Onsager's bound for 110 ions in an anisotropic harmonic trap

110 classical point ions move in three dimensions: 50 of kind A (charge q = 1), 40 of kind B (charge q = 6) and 20 of kind C (charge q = 13). A pair at distance r has the energy qq′/r, and the trap gives each particle q(x² + 9y² + 16z²)/2. Enclose the lowest energy E₀.

Bounds are rounded outwards (lower ones down, upper ones up), and the balanced spring constants down. Gaps come from the printed bounds.

Onsager's idea is to smear each charge over a ball of radius a. By Newton's theorem that can only lower the repulsions, and it adds the self-energy 3q²/(5a). The result is a charged fluid, whose energy is convex in its density, so it can't lie below the fluid's equilibrium.

The fluid. A uniform ellipsoid with charge Q = 550 cancels the trap if its semi-axes have the product 3Q/26 = 825/13 and its depolarizing factors are 1/26, 9/26 and 8/13. The semi-axes X, Y, Z = 13.77698, 2.83761, 1.62333 balance spring constants of 0.99999, 8.99995, 15.99986, just below the true ones, which keeps the bound valid. Its energy is 0.9Q² R_F(X², Y², Z²) = 272250 × 0.184506097 ≈ 50231.78, with Carlson's elliptic integral.

Smearing also raises a particle's trap energy by (13/5)qa². The two costs are least at a³ = (3/26)q, when the ball has the fluid's density, and then total 0.9q²/a. The table uses the unrounded a.
kind | a | cost each | cost in all
A | 0.4868 | 1.84867 | 92.43
B | 0.8846 | 36.62508 | 1465.00
C | 1.1447 | 132.87159 | 2657.43
Subtracting 4214.86 gives E₀ ≥ 46016.9.

The best of 291 numerical descents gives 46016.9 ≤ E₀ ≤ 46070.6. Smearing adds 108.1 to each of its second moments Σqx², which the table compares with the fluid's.
axis | fluid's edge | farthest particle | fluid's moment | crystal's | smeared crystal's
x | 13.78 | 12.03 | 20879 | 20709 | 20817
y | 2.84 | 2.40 | 885.7 | 778.1 | 886.2
z | 1.62 | 1.25 | 289.9 | 187.6 | 295.7

Overlapping balls account for 10.3% of the gap (uncertified, from unrounded values): 27 AA pairs within 0.97, the closest at 0.73 (0.1%); 85 AB pairs within 1.37, the closest at 1.09 (0.7%); 67 AC pairs within 1.63, the closest at 1.37 (0.6%); 67 BB pairs within 1.77, the closest at 1.36 (2.9%); 81 BC pairs within 2.03, the closest at 1.66 (3.7%) and 19 CC pairs within 2.29, the closest at 1.81 (2.3%). The rest is the smeared crystal's energy above the fluid's. Relative to the correlation energy, 4161, by which the crystal undercuts the 50231.78 of the fluid, the gap is 1.3%. Other shapes, each at its best size, do no better:
smearing | lower bound | gap
hollow spheres | 45806 | 6.4%
Gaussian clouds | 45873 | 4.7%
balls of one radius, 1.007 | 45880 | 4.6%

By the virial theorem the trap holds a third of E₀, so in any ground state its energy is between 15338.9 and 15356.9.